Ground state of a quantum tree with eight Dirichlet ends

The wires are AB, BC, CD, CE, DF, DG, FI, GH, HJ, JK, JL, KN, LM, BO, EO, EO, FO, GO, HO, KO, LO of length 1. On each, the Hamiltonian is −d²/dx². At an end marked O, ψ = 0. At the vertices A to N, ψ is continuous and its outgoing slopes add up to zero. Bound the lowest level λ₁.

Bounds are rounded outwards (lower ones down, upper ones up), and the tabulated energies are rounded up. Gaps come from the printed bounds.

The total length is 21, and cutting AB, FI, KN or LM would isolate a part from O, so rearrangement onto an interval with one free end gives λ₁ ≥ π²/1764 ≥ 0.00559.

The torsion function w solves −w″ = 1. Its vertex values, named after the vertices, obey Σ(own − neighbour's)/ℓ = Σℓ/2, summed over a vertex's wires, of lengths ℓ:

2A − 2B = 1
−2A + 6B − 2C = 3
−2B + 6C − 2D − 2E = 3
−2C + 6D − 2F − 2G = 3
−2C + 6E = 3
−2D + 6F − 2I = 3
−2D + 6G − 2H = 3
−2G + 6H − 2J = 3
−2F + 2I = 1
−2H + 6J − 2K − 2L = 3
−2J + 6K − 2N = 3
−2J + 6L − 2M = 3
−2L + 2M = 1
−2K + 2N = 1

So (A, B, C, D, E, F, G, H, I, J, K, L, M, N) = (75, 62, 72, 78, 37, 65, 58, 57, 78, 74, 63, 63, 76, 76)/26.

wire | ℓ | w, with x from the first end | maximum | ∫w | ∫w²
AB | 1 | 75/26 − x²/2 | 75/26 at A | 106/39 | 7.4095
BC | 1 | 31/13 + 23x/26 − x²/2 | 2.776 at x = 23/26 | 2.6603 | 7.0907
CD | 1 | 36/13 + 19x/26 − x²/2 | 3.036 at x = 19/26 | 2.9679 | 8.8145
CE | 1 | 36/13 − 11x/13 − x²/2 | 36/13 at C | 85/39 | 4.9026
DF | 1 | 3 − x²/2 | 3 at D | 17/6 | 8.0500
DG | 1 | 3 − 7x/26 − x²/2 | 3 at D | 2.6987 | 7.3338
FI | 1 | 5/2 + x − x²/2 | 3 at I | 17/6 | 8.0500
GH | 1 | 29/13 + 6x/13 − x²/2 | 2.337 at x = 6/13 | 2.2949 | 5.2679
HJ | 1 | 57/26 + 15x/13 − x²/2 | 37/13 at J | 2.6026 | 6.8104
JK | 1 | 37/13 + x/13 − x²/2 | 2.849 at x = 1/13 | 106/39 | 7.4036
JL | 1 | 37/13 + x/13 − x²/2 | 2.849 at x = 1/13 | 106/39 | 7.4036
KN | 1 | 63/26 + x − x²/2 | 38/13 at N | 2.7564 | 7.6200
LM | 1 | 63/26 + x − x²/2 | 38/13 at M | 2.7564 | 7.6200
BO | 1 | 31/13 − 49x/26 − x²/2 | 31/13 at B | 1.2756 | 2.1025
EO | 1 | 37/26 − 12x/13 − x²/2 | 37/26 at E | 31/39 | 0.8020
EO | 1 | 37/26 − 12x/13 − x²/2 | 37/26 at E | 31/39 | 0.8020
FO | 1 | 5/2 − 2x − x²/2 | 5/2 at F | 4/3 | 2.3000
GO | 1 | 29/13 − 45x/26 − x²/2 | 29/13 at G | 1.1987 | 1.8530
HO | 1 | 57/26 − 22x/13 − x²/2 | 57/26 at H | 46/39 | 1.7931
KO | 1 | 63/26 − 25x/13 − x²/2 | 63/26 at K | 1.2949 | 2.1674
LO | 1 | 63/26 − 25x/13 − x²/2 | 63/26 at L | 1.2949 | 2.1674

For a positive function, the least value of −w″/w is a lower bound (Barta), so λ₁ ≥ 1/max w ≥ 0.3293. As a trial state, w gives λ₁ ≤ ∫w/∫w² ≈ 43.904/107.76, at most 0.4075.

Grounding one more vertex (ψ = 0 there) gives a lowest level of at most λ₂. The new torsion function peaks at 2.914 for A, 2.903 for B, 2.873 for C, 73/26 for D, 2.910 for E, 2.878 for F, 27/10 for G, 39/14 for H, 2.902 for I, 2.893 for J, 2.964 for K, 2.964 for L, 3.001 for M and 3.001 for N. With G grounded it has A = 279/106, B = 113/53, C = 120/53, D = 101/53, E = 133/106, F = 207/106, H = 13/10, I = 130/53, J = 12/5, K = 11/5, L = 11/5, M = 27/10, N = 27/10 and peaks at M and at N, so Barta gives λ₂ ≥ 0.370.

The energy of w is 43.904/107.76 ≈ 0.4074, and its variance is 21/107.76 − 0.4074² ≈ 0.0289. Temple's inequality needs λ₂ above that energy, so 0.37 is of no use with w. Each further step solves −v″ = w and replaces w by v. The table gives its energy and variance, and Temple's bound both with λ₂ ≥ 0.37 and with λ₂ ≥ 0.474, which an exact count of levels proves.

step | upper | variance | lower, with 0.37 | with 0.474 | smaller gap/upper | time so far
1 | 0.4075 | 0.0289 | no bound | no bound | – | 2 ms
2 | 0.4025 | 0.00025 | no bound | 0.3990 | 0.87% | 5 ms
3 | 0.402292 | 1.83×10⁻⁵ | no bound | 0.40203 | 0.065% | 8 ms
4 | 0.402264 | 3.9×10⁻⁶ | no bound | 0.402209 | 0.014% | 10 ms